Weighted clusters for a compass-type model on the trillium lattice, K = (1, 1, 1)

Spins 1/2 with Pauli matrices σ = (X, Y, Z) sit on the infinite trillium lattice (a chiral cubic net with three triangles at each site). Its 3D cell has four sites (A1 to A4), and A4(0,0,−1) is A4 shifted by (0,0,−1) cells. Each cell's twelve bonds form three symmetry classes:
class 1, K₁ = 1: x-bonds A1–A4, A1–A4(0,0,−1); y-bonds A2–A3, A2–A3(0,0,1) (making chains)
class 2, K₂ = 1: x-bonds A1–A2, A3–A4(−1,1,−1); y-bonds A1–A2(0,−1,0), A3–A4(−1,0,−1) (making chains)
class 3, K₃ = 1: z-bonds A1–A3, A1–A3(1,0,0), A2–A4(0,1,0), A2–A4(−1,1,0) (making chains)
H = Σ K σᵞᵢσᵞⱼ counts each bond once. Here γ is the bond's own axis. Bound the ground-state energy per site, e.

Bounds are rounded outwards (lower ones down, upper ones up). Unless stated otherwise, gaps and percentages come from the printed numbers.

Let k₁, k₂, k₃ be the means of ⟨σᵞσᵞ⟩ over each class. Then e = k₁ + k₂ + k₃. A symmetry that permutes the bonds' axes permutes X, Y and Z with them, by a rotation that includes time reversal if the permutation is odd. A site's half of its bonds splits by axis into anticommuting sums, with norms (1.5, 0.5, 1) at A1. Their squares add, so e ≥ −√(1.5² + 0.5² + 1²) ≥ −1.8709.

Any state bounds e from above. These repeat a unit along the given cell vectors, perhaps with commuting or disjoint gates on top, so that interval arithmetic can evaluate them on the infinite lattice.
optimized unit | repeated by | e ≤
four unentangled spins | (1,0,0) (0,1,0) (0,0,1) | −1.2071
four spins with 12 commuting gates exp(−iθSᶻSᶻ), one a bond, in local axes | (1,0,0) (0,1,0) (0,0,1) | −1.3278
one 16-site cluster | (1,1,−1) (1,0,1) (1,−1,−1) | −1.2812
one 16-site cluster joined by four 4-site gates | (1,0,1) (1,0,−1) (0,2,0) | −1.3345

For Anderson's cluster bound, spread one cell's total couplings, 4 for k₁, 4 for k₂ and 4 for k₃, over the matching terms in a cluster, to make an operator W. Averaged over its symmetry copies, ⟨W⟩ = 4e in the ground state, so e ≥ λ/4 for its lowest eigenvalue λ. The weights can be tuned, and other terms added with weights that cancel over equivalent places, since neither changes that average. These are six of 47 clusters tried with tuned weights, each the best trade-off of bound and simplicity in its size range, except V, picked as a weaker contrast:
I, A1 with four of its six neighbours: A1, A2(0,−1,0), A4, A3(1,0,0), A4(0,0,−1)
II, a class-1 bond with five of its nine neighbours: A1, A4, A2(0,−1,0), A3(1,0,0), A4(0,0,−1), A3(1,0,1), A1(0,0,1)
III, a class-1 bond with seven of its nine neighbours: A1, A4, A2(0,−1,0), A3(1,0,0), A4(0,0,−1), A3(1,0,1), A1(0,0,1), A2, A3
IV, a triangle with eight of its twelve neighbours: A1, A2, A3, A1(−1,0,0), A4(−1,0,−1), A1(0,1,0), A4(0,1,0), A2(0,−1,0), A4, A2(0,0,−1), A4(−1,1,−1)
V, a class-1 bond with eight of its nine neighbours and one further site: A1, A4, A2(0,−1,0), A3(1,0,0), A4(0,0,−1), A3(1,0,1), A1(0,0,1), A2, A3, A2(1,−1,0), A1(1,0,0)
VI, a triangle with nine of its twelve neighbours: A1, A2, A3, A1(−1,0,0), A4(−1,0,−1), A1(0,1,0), A4(0,1,0), A2(0,−1,0), A4, A2(0,0,−1), A4(−1,1,−1), A3(0,0,1)

The table has certified lower bounds on e, with the number of free weights in brackets. The gap is from a row's best bound to the best trial state's energy, relative to that energy's magnitude, 1.3345.
cluster | sites | bonds by class | equal weights | tuned weights | added pair terms | added four-site terms | gap | seconds
I | 5 | 2+2+2 | −1.6507 | −1.6009 (3) | −1.6009 (9) | none free | 20% | 0.1
II | 7 | 3+3+3 | −1.6112 | −1.5555 (6) | −1.5554 (33) | not run | 17% | 0.3
III | 9 | 4+4+4 | −1.6099 | −1.5416 (9) | −1.5159 (51) | not run | 14% | 2
IV | 11 | 5+5+5 | −1.6085 | −1.5184 (12) | −1.5028 (78) | not run | 13% | 13
V | 11 | 4+5+6 | −1.6617 | −1.5392 (12) | −1.4802 (96) | not run | 11% | 13
VI | 12 | 6+5+5 | −1.6506 | −1.5184 (13) | not run | not run | 14% | 5
On V, tuned weights close 37% of the gap from −1.6617 and added pair terms 18%.

Number the sites of IV from 1 to 11. Each row's terms share its weight evenly.
for | terms | equal weight | mean in a ground state of that W | tuned weight
k₁ | 1–9 | 0.8 | −0.534 | 0.5
k₁ | 2–3 | 0.8 | −0.623 | 1.95
k₁ | 3–10 | 0.8 | −0.542 | 1.12
k₁ | 4–5 | 0.8 | −0.640 | 0.36
k₁ | 6–7 | 0.8 | −0.704 | 0.07
k₂ | 1–2 | 0.8 | −0.445 | 1.16
k₂ | 1–8 | 0.8 | −0.444 | 0.56
k₂ | 2–6 | 0.8 | −0.556 | 0.09
k₂ | 3–5 | 0.8 | −0.585 | 0.4
k₂ | 3–11 | 0.8 | −0.310 | 1.79
k₃ | 1–3 | 0.8 | −0.402 | 1.79
k₃ | 2–7 | 0.8 | −0.390 | 0.65
k₃ | 3–4 | 0.8 | −0.441 | 1.05
k₃ | 8–9 | 0.8 | −0.693 | 0.08
k₃ | 10–11 | 0.8 | −0.733 | 0.43
Equal weights let k₃ be −0.733 on 10–11 but −0.390 on the equivalent 2–7. Tuning gives these two terms the weights 0.43 and 0.65, and both means become −0.458 in a mixture of the tuned W's lowest states. With these rounded weights, interval Cholesky factorization proves W ≥ −6.0734, so e ≥ −1.5184.

That optimum still tells apart operators that the lattice makes equivalent. Added terms equalize the sets (a), (b) and (c) in turn, each the best of up to four tried, using four of the 66 further free weights.
set | added terms | mean just before its turn | weight
(a) | X₁X₁₀ | 0.000 | 0.19
(a) | Y₆Y₁₀ | −0.560 | −0.19
(b) | Z₅Z₉ | 0.023 | 0.01
(b) | Z₇Z₁₁ | −0.432 | −0.01
(c) | X₂X₉ | 0.382 | −0.03
(c) | Y₃Y₆ | 0.353 | −0.23
(c) | Y₅Y₁₀ | 0.509 | 0.26
The 15 earlier weights are now 0.48, 1.74, 1.42, 0.26, 0.1, 0.97, 0.54, 0.15, 0.61, 1.73, 1.83, 0.63, 1.12, 0.11, 0.31. With this rounding, W ≥ −6.0114, so e ≥ −1.5029, a gain of 0.0155. With unrounded weights, the three steps bring 66%, 3% and 31% of the gain. The table's −1.5028 comes from a separate certificate, with all 78 free weights tuned to seven decimals.

The best lower bound is the table's entry for V with added pair terms, whose certificate isn't printed. So −1.4802 ≤ e ≤ −1.3345, which is 0.1274 to 0.2731 below the unentangled state's −1.2071. Diagonalizing 16 sites with periods (1,1,−1) (1,0,1) (1,−1,−1) gives an uncertified −1.3549.
uncertified mean | optimum of cluster V | best trial state | difference × coefficient in e
k₁ | −0.5405 | −0.7380 | −0.1975
k₂ | −0.4592 | −0.3722 | 0.0870
k₃ | −0.4804 | −0.2243 | 0.2561
The last column adds up to 0.1456, which differs from cluster V's gap of 0.1457 owing to rounding.

Retuning cluster IV, without added terms, at other values of K₂ gives these bounds, beside its uncertified means:
K₂ | e ≥ | k₁ | k₂ | k₃
0.25 | −1.2741 | −0.62 | −0.15 | −0.61
0.5 | −1.3288 | −0.61 | −0.28 | −0.57
0.75 | −1.4116 | −0.61 | −0.38 | −0.52
1.25 | −1.6428 | −0.58 | −0.52 | −0.40
1.5 | −1.7781 | −0.58 | −0.56 | −0.37
2 | −2.0675 | −0.56 | −0.60 | −0.31
Used as a trial state at another K₂, the original ground state has energy e + (k₂)(K₂ − 1), which can't be below that row's bound. Since e ≤ −1.3345, K₂ = 2 gives k₂ ≥ (−2.0675 + 1.3345)/1 ≥ −0.733 and K₂ = 0.25 gives k₂ ≤ (−1.2741 + 1.3345)/(−0.75) ≤ −0.080.